Lehmann's bounds on three ¹Σ⁺ levels of BH₃⁶⁺ (line, R = 1.25 bohr)

Two electrons move in the continuum around fixed nuclei: H(1), B, H(2) and H(3) lie on a line in that order, with spacing R, where R = 1.25. In atomic units Ĥ = h₁ + h₂ + 1/r₁₂, with h = −∇²/2 − 1/r_H(1) − 5/r_B − 1/r_H(2) − 1/r_H(3). Energies omit the nuclear repulsion, 1/1.25 + 2·5/1.25 + 1/2.5 + 5/2.5 + 1/3.75 ≈ 11.467. The point group is C∞v, of whose rotations about the z axis only multiples of 45° are used to sort the states. In the sector ¹Σ⁺ (totally symmetric), the levels are E₀ ≤ E₁ ≤ …, with each multiplet counted once. Enclose the lowest few together.

Energy bounds are rounded outwards (lower ones and ρ down, upper ones up), and certified gaps are rounded up. Heights above E₀ and their percentages come from the printed bounds.

The states of h below −1.55 are counted by the eigenvalues above 1 of its Birman–Schwinger kernel. Expanding that in 2024 Sturmians, with a bound on the rest, shows that eigenvalue number 31 is at most 0.978, so there are only 30: 10×σ + 6×π + 3×δ + φ. Gaussian orbitals |i⟩ approximate those, and 7×σ + 3×π + δ more allow for correlation. Bounds on their residuals prove h ≥ Σ eᵢ|i⟩⟨i| − 1.55(1 − P), where P projects on all 45. These are the main ones used below, with their radius about the centre of charge, their mean inverse distance from each kind of centre (which shows where they sit) and their e:

orbital | √⟨r²⟩ | ⟨1/r_H(1)⟩ | ⟨1/r_B⟩ | ⟨1/r_H(2)⟩ | ⟨1/r_H(3)⟩ | e
1σ | 0.466 | 0.80 | 5.00 | 0.80 | 0.40 | −14.511
2σ | 1.02 | 0.70 | 1.21 | 1.34 | 0.54 | −5.541
3σ | 1.35 | 1.17 | 1.29 | 0.65 | 0.36 | −5.119
4σ | 1.7 | 0.49 | 0.77 | 1.02 | 0.96 | −3.624
5σ | 1.9 | 0.87 | 0.72 | 0.66 | 0.54 | −3.113
6σ | 2.4 | 0.67 | 0.70 | 0.46 | 0.34 | −2.636
7σ | 2.4 | 0.40 | 0.57 | 0.59 | 0.80 | −2.282

Without repulsion a configuration has its bare energy, the sum of its e. A state with an electron outside P is only known to lie above −14.511 − 1.55 = −16.061, a ceiling on every bound from these orbitals. Bazley's projection restores part of the repulsion: by Cauchy–Schwarz, 1/r₁₂ is at least the operator that is (Q r₁₂ Q)⁻¹ on a set Q of configurations and 0 elsewhere, so that replacement lowers every level.

Alone in Q, a configuration is lifted by 1/⟨r₁₂⟩, which is less than its true ⟨1/r₁₂⟩, while the others stay at their bare energies. The lowest few are:

sector | configuration | bare | ⟨r₁₂⟩ | bare + 1/⟨r₁₂⟩ | ⟨1/r₁₂⟩
¹Σ⁺ | (1σ)² | −14.511 − 14.511 = −29.022 | 0.4373 | −26.74 | 3.13
¹Σ⁺ | 1σ 2σ | −14.511 − 5.541 = −20.052 | 1.058 | −19.11 | 1.24
¹Σ⁺ | 1σ 3σ | −14.511 − 5.119 = −19.630 | 1.158 | −18.77 | 1.21
¹Σ⁺ | 1σ 4σ | −14.511 − 3.624 = −18.135 | 1.786 | −17.58 | 0.760
¹Σ⁺ | 1σ 5σ | −14.511 − 3.113 = −17.624 | 1.816 | −17.07 | 0.728
¹Σ⁺ | 1σ 6σ | −14.511 − 2.636 = −17.147 | 2.168 | −16.69 | 0.680
¹Σ⁺ | 1σ 7σ | −14.511 − 2.282 = −16.793 | 2.392 | −16.37 | 0.565

That projection supplies a ρ ≤ Eₙ. Take the lowest n Ritz functions ψ of K correlated Gaussians, with upper bounds λ and residuals r = (Ĥ − λ)ψ. If their matrix of (Ĥ − x)(Ĥ − ρ) has k negative eigenvalues, then at least k levels lie between x and ρ, so Eₙ₋ₖ > x. That is Lehmann's bound. Even with half its kinetic energy, h is certified to stay above −30. So with T the electrons' kinetic energy and any s > 0, Ĥ + c ≥ (T + s)/2 for c = 60 + s/2. Dividing the product by Ĥ + c gives a weighted bound, in which (ρ + c)μ takes the place of ‖r‖² when x is near λ, for a certified μ ≥ 2⟨r|(T + s)⁻¹|r⟩. For comparison, "one by one" estimates the gap from applying that to single functions from the top down, each taking as its ρ the better of the result for the level above and Bazley's bound on it.

¹Σ⁺ has 17·18/2 (σ⊗σ) + 9·10/2 (π⊗π) + 4·5/2 (δ⊗δ) + 1·2/2 (φ⊗φ) = 209 configurations. With Q made from the lowest orbitals:

orbitals | size of Q | E₀ ≥ | E₁ ≥ | E₂ ≥ | E₃ ≥
1 | 1 | −26.736 | −20.052 | −19.630 | −18.135
2 | 3 | −26.727 | −19.630 | −19.101 | −18.135
3 | 6 | −26.668 | −19.105 | −18.718 | −18.135
5 | 7 | −26.663 | −19.104 | −18.714 | −18.135
7 | 16 | −26.650 | −19.059 | −18.710 | −17.532
12 | 25 | −26.636 | −19.056 | −18.669 | −17.531
18 | 47 | −26.624 | −19.039 | −18.667 | −17.493
30 | 83 | −26.616 | −19.034 | −18.656 | −17.493
36 | 140 | −26.547 | −19.004 | −18.615 | −17.464
45 | 209 | −26.260 | −18.958 | −18.542 | −17.435

Take n = 3, ρ = −17.435, s = 20 and c = 70. In brackets is each Ritz value's gap to its weighted lower bound, with both rounded outwards:

K | λ₀ | λ₁ | λ₂ | seconds
12 | −25.975 (3.558) | −18.736 (8.576) | −18.311 (8.499) | 0.4
24 | −26.012 (0.310) | −18.885 (2.428) | −18.456 (2.263) | 1.0
48 | −26.030 (0.036) | −18.917 (0.367) | −18.488 (0.534) | 2.4
96 | −26.0329 (0.0035) | −18.922 (0.050) | −18.494 (0.052) | 7.3
192 | −26.03315 (0.00033) | −18.9231 (0.0050) | −18.4946 (0.0066) | 24
384 | −26.033168 (0.000062) | −18.92315 (0.00089) | −18.4947 (0.0013) | 100

At K = 384, the certified gaps compare with the estimates from the matrix's diagonal alone:

level | ‖r‖²/(ρ − λ) | unweighted gap | μ(ρ + c)/(ρ − λ) | weighted gap | one by one
E₀ | 3.24/8.598168 ≈ 0.38 | 0.38 | 9.84×10⁻⁶·52.565/8.598168 ≈ 6.0×10⁻⁵ | 0.000062 | 7.1×10⁻⁵
E₁ | 3.15/1.48815 ≈ 2.1 | 3.1 | 2.49×10⁻⁵·52.565/1.48815 ≈ 0.00088 | 0.00089 | 0.0030
E₂ | 3.70/1.0597 ≈ 3.5 | 2.6 | 2.43×10⁻⁵·52.565/1.0597 ≈ 0.0012 | 0.0013 | 0.0012

level | leading configurations (uncertified) | best enclosure | height above E₀
E₀ | (1σ)² 98% | [−26.033230, −26.033168] | —
E₁ | 1σ 2σ 94% | [−18.92404, −18.92315] | [7.109128, 7.110080] (±0.0067%)
E₂ | 1σ 3σ 94% | [−18.4960, −18.4947] | [7.537168, 7.538530] (±0.0090%)